Ground state of 3 logarithmic charges on the half-line x > −2 beside 2 fixed charges

3 classical unit charges move on the half-line x > −2, with the pair energy −ln|x − x′|. Each also has the energy U(x) = (1/2)x − ln|x + 2| − ln|x|, from a uniform field, a charge 1 fixed at −2 and a charge 1 fixed at 0. Find the lowest energy E₀, and how many charges lie on each side of 0.

Bounds, including the cost of any other n, are rounded outwards (lower ones down, upper ones up). Gaps come from the printed bounds.

With the order fixed, and the number n of charges left of 0, every term is convex, so the energy lies above its tangent plane and a stationary point is that sector's minimum. Following Stieltjes, let y = Π(x − x_i). The force on x_i from the other mobile charges is y″/(2y′), and must equal U′ = 1/2 − 1/(x + 2) − 1/x. So (x² + 2x)y″ + (−x² + 2x + 4)y′ vanishes at all 3 zeros of y, and is a multiple of y. The leading power fixes the factor as −3x + λ, with λ still free.

Moving −3xy to the left leaves a tridiagonal eigenvalue problem for λ:
1 ↦ 3x
x ↦ 2x² + 2x + 4
x² ↦ x³ + 6x² + 12x
x³ ↦ 12x³ + 24x²
The leading minors of λ minus this matrix, by the three-term recursion, are
λ
λ² − 2λ − 12
λ³ − 8λ² − 24λ + 72
λ⁴ − 20λ³ + 48λ² + 408λ − 576

The last has 4 real roots. Each gives a y with a different n, as isolating its zeros in interval arithmetic shows, so every sector is covered. Σx and E use the unrounded zeros.
λ | Σx | zeros | n | E, at least
−3.917 | 15.917 | 1.515, 4.603, 9.799 | 0 | −6.7683
1.313 | 10.687 | −1.354, 3.395, 8.647 | 1 | −7.471603
7.337 | 4.663 | −1.588, −0.742, 6.993 | 2 | −5.3448
15.268 | −3.268 | −1.718, −1.124, −0.427 | 3 | 0.1300
Each sector attains its E, so −7.471603 ≤ E₀ ≤ −7.471602, with n = 1. Any other n costs at least 0.70 more. For n = 1, y ≈ x³ − 10.69x² + 13.05x + 39.76.

Cluster bounds, for comparison. Averaging over all subsets of m charges, E is 6/(m(m − 1)) times the mean energy of a subset in the weaker field tU, with t = (m − 1)/2. The same equation gives a subset's minimum. The last column is the gap per pair, relative to the unit coupling.
m | t | best positions | minimum | factor | lower bound | gap
2 | 1/2 | −1.331, 6.904 | −2.71642 | 3 | −8.150 | 23%